Exactly solvable pieces for the SU(4) Heisenberg model on the anisotropic kagome lattice, J = (1, 1/4)

SU(4) spins, each with four colours, sit on the infinite anisotropic kagome lattice. Its 2D cell has three sites (A, B1, B2), and B1(0,1) is B1 shifted by (0,1) cells. Each cell's six bonds form two symmetry classes:
class 1, J₁ = 1: A–B1, A–B1(0,1), A–B2, A–B2(−1,1) (making a connected net)
class 2, J₂ = 1/4: B1–B2, B1–B2(−1,0) (making chains)
H = Σ J Pᵢⱼ counts each bond once, and Pᵢⱼ swaps two sites' colours. Bound the ground-state energy per site, e.

Decimal bounds are rounded outwards (lower ones down, upper ones up). Gaps and percentages come from the printed numbers.

Let pₖ be the mean of ⟨P⟩ over class k. The classes have 4/3 and 2/3 bonds per site, so e = (4/3)p₁ + (1/6)p₂. An operator inequality on a small piece, averaged over its symmetry copies, constrains p₁ and p₂ in any state. Minimizing e under such constraints gives a lower bound. A piece's sites are numbered as listed. The sum C of all swaps within a set equals Σ (column − row) over the boxes of its Young diagram, which has at most four rows, and subsets' diagrams combine by the Littlewood–Richardson rule. Diagrams are given by row lengths, in the order of the C terms.

Single bonds allow −1 ≤ p₁, p₂ ≤ 1, so e ≥ −3/2, with the optimum p = (−1, −1).

Stars.
(a) On the four-arm star {A, B1, B2, B1(0,1), B2(−1,1)}, P₁₂+P₁₃+P₁₄+P₁₅ = C(1…5) − C(2…5) has minimum −3, at [2,1³] [2,1,1] (C = −5, −2), and next −2, for example at [2,2,1] [2,2] (C = −2, 0). Its four bonds of class 1 give 4p₁ ≥ −3, which the last optimum's −4 violates.
(b) The four-arm star {B1, A, B2, A(0,−1), B2(−1,0)} has the levels of (a). Its bonds 1–2, 1–4 (class 1) and 1–3, 1–5 (class 2) give 2p₁ + 2p₂ ≥ −3, which the last optimum's −4 violates.
By (a) and (b), e = (7/24)(4p₁) + (1/12)(2p₁ + 2p₂) ≥ −7/8 − 1/4 = −9/8, now at p = (−3/4, −3/4).

Simplices gain nothing, as p = (−3/4, −3/4) still satisfies the one inequality kept for these pieces: 2p₁ + p₂ ≥ −3, from equal weights on the triangle {A, B1, B2}.

Pieces with weighted inner bonds gain nothing, as p = (−3/4, −3/4) still satisfies all 10 inequalities kept for these pieces, which aren't listed here.

Trial states give upper bounds.
A group of n sites, antisymmetrized in n colours, has P = −1 inside. Between groups of n and m sites with s colours in common, ⟨P⟩ = s/(nm).
Colour {A, B1(0,1), B2(−1,1)} with 1,2,3, {B1, A(0,−1), B2(−1,0)} with 2,3,4 and {B2, B1(1,0), A(1,−1)} with 1,2,4, and repeat by (1,1) and (1,−2). Then p₁ = (6 × (−1) + 6 × 2/9)/12 = −7/18 and p₂ = (3 × (−1) + 3 × 2/9)/6 = −7/18, so e ≤ −7/12 < −0.5833.
Colour {A, B1, A(0,−1), B2(−1,0)} with 1,2,3,4, {B2, B1(1,0), A(1,−1), B2(1,−1)} with 1,2,3,4 and {A(0,1), B1(0,1), B1(0,2), B2(−1,2)} with 1,2,3,4, and repeat by (2,−2) and (1,1). Then p₁ = (9 × (−1) + 7 × 1/4)/16 = −29/64 and p₂ = (3 × (−1) + 5 × 1/4)/8 = −7/32, so e ≤ −41/64 < −0.6406.
Random colours have e = 3/8, and the second state gains 65/64 on that.

Each row keeps the pieces above it, except in the last column. Gaps run from the exact fractions above to the −41/64 of the second state, relative to that gain.
pieces added | inequalities kept for these pieces (the strongest for each left side) | e ≥ | gap | e ≥ from these and single bonds
single bonds | 4 | −1.5000 | 85% | −1.5000
stars | 5 | −1.1250 | 48% | −1.1250
simplices | 1 | −1.1250 | 48% | −1.5000
pieces with weighted inner bonds | 10 | −1.1250 | 48% | −1.5000
Of the inequalities kept in all rows together, 13 aren't printed above, as no bound in the table needs them.

So −1.1250 ≤ e ≤ −0.6406. The second state leaves slack 19/16 in (a) and 53/32 in (b). Multiplied by 7/24 and 1/12, that is 72% and 28% of the gap of 31/64. With e ≤ −41/64, single bonds and the lettered inequalities force −0.750 ≤ p₁ ≤ −0.355. Separable pairs have p₁ ≥ 0, so there are entangled bonds in class 1.

With unweighted pieces alone, the bound depends on the number of colours as follows:
colours | inequalities that decide | e ≥
2 | 4p₁ ≥ −1 (four-arm star); 2p₁ + p₂ ≥ 0 (triangle) | −1/4
3 | 4p₁ ≥ −2 (four-arm star); 2p₁ + 2p₂ ≥ −2 (four-arm star) | −3/4
4 | 4p₁ ≥ −3 (four-arm star); 2p₁ + 2p₂ ≥ −3 (four-arm star) | −9/8
5, 6 or 8 | p₁ ≥ −1 (bond); p₂ ≥ −1 (bond) | −3/2